Temple's inequality by Wick ordering in two dimensions

A particle in two dimensions has H = −∇² + V with V = x⁴ + x²y²/10 + y⁴ + x² − xy/2 + 4y² (ħ²/2m = 1). E₀ is its lowest energy. Enclose E₀ from the mean and variance of H in a Gaussian.

Bounds are rounded outwards (lower ones down, upper ones up), and energy variances are rounded up. Gaps and percentages come from the rounded numbers as printed.

The ground state is unchanged by every reversal of coordinates that keeps V; let E₁ be the next such level. With V₀ = 4x² + 4y²,
  V − V₀ = (x² − y²/5 − 3/2)² + (24/25)(y² − 5/16)² + (1/2)(xy − 1/2)² − 79/32
V₀'s first such excited state is the one that grows as x² times its Gaussian, at 2 + 2 + 4 + 4 = 12, so E₁ ≥ 12 − 79/32 > 19/2 = ρ. If E₁ ≥ ρ, then (H − E₀)(H − ρ) ≥ 0, so a state of mean energy η < ρ and variance σ² gives Temple's bounds η − σ²/(ρ − η) ≤ E₀ ≤ η.

If a Gaussian φ² gives x the variance α, the Wick powers :x²: = x² − α, :x³: = x³ − 3αx and :x⁴: = x⁴ − 6αx² + 3α² are orthogonal, with ⟨(:xⁿ:)²⟩ = n!αⁿ. Mixed powers are their products. In them, the constant term of Hφ/φ is η and the rest gives σ².

Take φ = e^(−x² − y²), with variances (1/4, 1/4). Then
  Hφ/φ = x⁴ + x²y²/10 + y⁴ − 3x² − xy/2 + 4
    = :x⁴: + (1/10):x²y²: + :y⁴: − (59/40):x²: − (1/2):xy: + (61/40):y²: + 581/160
  σ² = (3/32) + (1/10)²(1/64) + (3/32) + (59/40)²(1/8) + (1/2)²(1/16) + (61/40)²(1/8) ≤ 0.766
with 38% of that from :y²:. So η = 581/160 and E₀ ≥ 581/160 − 0.766/(19/2 − 581/160) > 3.500.

Take φ = e^(−5x²/6 − 7y²/6), with variances (3/10, 3/14). Then
  Hφ/φ = x⁴ + x²y²/10 + y⁴ − 16x²/9 − xy/2 − 13y²/9 + 4
    = :x⁴: + (1/10):x²y²: + :y⁴: + (11/252):x²: − (1/2):xy: − (811/6300):y²: + 34999/9800
  σ² = (243/1250) + (1/10)²(81/4900) + (243/4802) + (11/252)²(9/50) + (1/2)²(9/140) + (811/6300)²(9/98) ≤ 0.264
with 74% of that from :x⁴:. So η = 34999/9800 and E₀ ≥ 34999/9800 − 0.264/(19/2 − 34999/9800) > 3.526.

So 3.526 ≤ E₀ ≤ 3.572, a gap of 1.3% of the zero-point energy. Numerically (uncertified) E₀ ≈ 3.5557. On the same scale the lower bounds 3.500 and 3.526 miss it by 1.6% and 0.84%, and the upper bounds 3.632 and 3.572 by 2.1% and 0.46%.